A band-filling lower bound for the attractive Hubbard model on the simple cubic lattice at n = 1/4

Spin-½ electrons move on an infinite three-dimensional lattice. The bond vectors, in the lattice basis, are (1,0,0), (0,1,0), (0,0,1). Each site has six bonds.

  H = −Σ_bonds t T_ij + Σ_sites U d_i,

with T_ij = Σ_σ (c†_iσ c_jσ + h.c.), n_i = n_i↑ + n_i↓ and d_i = n_i↑ n_i↓. Here t = 1 and U = −4. There are n = 1/4 electrons per site, and e is the ground-state energy per site. How well does Pauli's principle for the Hubbard operators bound e?

Bounds are rounded outwards (lower ones down, upper ones up), and a tiny safety margin can shift even round values. Gaps and percentages come from the printed numbers.

All sites are equivalent, so a ground state averaged over lattice symmetries and spin rotations has ⟨n_iσ⟩ = 1/8. Split c_σ into ξ_σ = c_σ(1 − n_−σ) and η_σ = c_σ n_−σ. Their mean anticommutators are 7/8 and 1/8, with no cross term. On a site Σ_σ η†η = 2d and ξ†η = 0, so for any μ and λ, H − μN is a quadratic form in (ξ, η). Each level ε of the hopping matrix gives it the block [[ε − μ, ε − λ], [ε − λ, ε − μ − 2]]. Since 0 ≤ A†A ≤ {A, A†} for any sum A of these operators, the matching block of occupations lies between 0 and diag(7/8, 1/8). Its least energy f is the sum of the negative eigenvalues of that diagonal matrix times the form's block. They solve E² − τE + D = 0, with τ the product's trace and D its determinant. With both spins,
  e ≥ 0.25μ + 2 avg f(ε),
where avg is the mean over the levels.

The band is ε = −2 cos k₁ − 2 cos k₂ − 2 cos k₃. Let w sum the products of t over the walks of j steps from the origin to each site. By j:
    1: 1 on (−1,0,0), (0,−1,0), (0,0,−1), (0,0,1), (0,1,0), (1,0,0). Σw² = 6.
    2: 6 on (0,0,0); 2 on (−1,−1,0), (−1,0,−1), (−1,0,1), (−1,1,0), (0,−1,−1), (0,−1,1), (0,1,−1), (0,1,1), (1,−1,0), (1,0,−1), (1,0,1), (1,1,0); 1 on (−2,0,0), (0,−2,0), (0,0,−2), (0,0,2), (0,2,0), (2,0,0). Σw² = 90.
    3: 15 on 6 sites; 6 on 8 sites; 3 on 24 sites; 1 on 6 sites. Σw² = 1860.
    4: 90 on (0,0,0); 48 on 12 sites; 28 on 6 sites; 12 on 24 sites; 6 on 12 sites; 4 on 24 sites; 1 on 6 sites. Σw² = 44730.
    5: 310 on 6 sites; 180 on 8 sites; 110 on 24 sites; 45 on 6 sites; 30 on 24 sites; 20 on 24 sites; 10 on 24 sites; 5 on 24 sites; 1 on 6 sites. Σw² = 1172556.
    6: 1860 on (0,0,0); 1200 on 12 sites; 795 on 6 sites; 480 on 24 sites; 300 on 12 sites; 210 on 24 sites; 90 on 8 sites; 66 on 6 sites; 60 on 48 sites; 30 on 24 sites; 20 on 12 sites; 15 on 24 sites; 6 on 24 sites; 1 on 6 sites. Σw² = 32496156.
The moment M_j = avg ε^j is (−1)^j w at the start, and M_2j = Σw². So M_2 = 6, M_4 = 90, M_6 = 1860 and M_8 = 44730, and odd ones vanish.

A site's |t| add up to 6, so x = ε/6 lies in [−1, 1], and any polynomial p(x) ≤ f there gives a bound. It suffices that p ≤ 0, p ≤ τ and p² − τp + D ≥ 0, which exact root isolation confirms. The mean of x^j is M_j/6^j, shown rounded where it is long.
  μ = −5.5, λ = −4.4: τ = ε + 5.25, D = 0.021875ε − 77/6400, p = −0.666x² + 0.223x − 0.019, and −1.375 + 2(−0.019 − 0.666 × 1/6) gives e ≥ −1.6350.
  μ = −3.6, λ = −2.3: τ = ε + 3.35, D = 0.065625ε + 329/6400, p = −1.655x⁴ + 1.698x³ − 0.278x² − 0.081x − 0.005, and −0.9 + 2(−0.005 − 0.278 × 1/6 − 1.655 × 5/72) gives e ≥ −1.2326.
  μ = −3.8, λ = −2.5: τ = ε + 3.55, D = 0.065625ε + 413/6400, p = 0.186x⁶ + 0.855x⁵ − 1.919x⁴ + 0.94x³ − 0.021x² − 0.039x − 0.003, and −0.95 + 2(−0.003 − 0.021 × 1/6 − 1.919 × 5/72 + 0.186 × 0.039866) gives e ≥ −1.2147.
For the last, with each entry rounded from its exact value:
ε | τ | D | roots | f | p
−6 | −2.450 | −0.329 | −2.578, 0.128 | −2.578 | −3.513
−4.5 | −0.950 | −0.231 | −1.151, 0.201 | −1.151 | −1.159
−3 | 0.550 | −0.132 | −0.181, 0.731 | −0.181 | −0.250
−1.5 | 2.050 | −0.034 | −0.016, 2.066 | −0.016 | −0.018
0 | 3.550 | 0.065 | 0.018, 3.532 | 0 | −0.003
1.5 | 5.050 | 0.163 | 0.032, 5.018 | 0 | −0.006
3 | 6.550 | 0.261 | 0.040, 6.510 | 0 | −0.001
4.5 | 8.050 | 0.360 | 0.045, 8.005 | 0 | −0.019
6 | 9.550 | 0.458 | 0.048, 9.502 | 0 | −0.001

Upper bounds come from trial states. Uncorrelated sites, filled at random so as to minimize just the on-site terms, have energy −0.5. A BCS state (on-site pair amplitudes up to 0.13) gives e ≤ −1.0784. Separate rods holding 2/3 of the bonds, in matrix-product states of bond dimension 50, give e ≤ −0.9357. A gap is the distance from a lower bound to −1.0784, relative to the energy −0.5 + 1.0784 = 0.5784 gained over the uncorrelated sites.

Higher degrees use longer walks:
highest degree allowed | μ | λ | lower bound | gap | seconds
2 | −5.5 | −4.4 | −1.6350 | 96% | 0.2
4 | −3.6 | −2.3 | −1.2326 | 27% | 0.1
6 | −3.8 | −2.5 | −1.2147 | 24% | 0.1
8 | −3.59 | −2.35 | −1.1899 | 19% | 0.2
12 | −3.5 | −2.33 | −1.1748 | 17% | 0.2
16 | −3.45 | −2.23 | −1.1696 | 16% | 0.3
24 | −3.44 | −2.25 | −1.1674 | 15% | 0.5

Bounding the two parts of H separately gives −1.0147 for the free band (at degree 24) and −0.5 for the on-site term, or −1.5147 together, a gap of 75%. The table's last row closes 80% of that. With λ = μ, so that no multiple of ξ†η = 0 is added to H − μ Σ c†c, degree 24 gives −1.4648 in place of −1.1674.

Anderson's bound instead spreads one cell of H − μN over equivalent terms of an operator h on the sites 001 010 011 012 021 111, numbered from 1, and takes its lowest level over all particle numbers. Sites are named by position, so 100 is the site at (1,0,0). The best weights, at μ = −6.43, round to
  h = −3(T_13 + T_23 + T_34 + T_35 + T_36)/5 − 1.57(d_1 + d_2 + d_4 + d_5 + d_6)/5 − 2.43 d_3 + 3(n_1 + n_2 + n_4 + n_5 + n_6)/5 + 3.43 n_3.
With 0, 1, 2, … electrons the lowest levels are about 0.000, 0.07, 0.001, 0.53, 0.84, 1.38, 1.69, 2.23, 2.53, 3.09, 3.38, 6.83, 8.86. The proved minimum gives e ≥ −0.0001 − 6.43 × 0.25 = −1.6076. A separate certificate, not shown, has less rounded coefficients, and its own minimum over all particle numbers gives −1.6067.
Below, U varies, and new upper bounds are from mean-field states.
U | separate parts | degree 24 | cluster | upper bound
−1 | −1.1397 | −1.0356 | −1.5221 | −1.0191
−2 | −1.2647 | −1.0684 | −1.5470 | −1.0347
−4 | −1.5147 | −1.1674 | −1.6067 | −1.0784
−8 | −2.0147 | −1.4589 | −1.7783 | −1.3290
−16 | −3.0147 | −2.2507 | −2.3811 | −2.1650
The cluster never beats the degree-24 bound here.

Result: −1.1674 ≤ e ≤ −1.0784, a gap of 15%. The lower bound comes from band filling at degree 24, by a separate certificate that is not shown.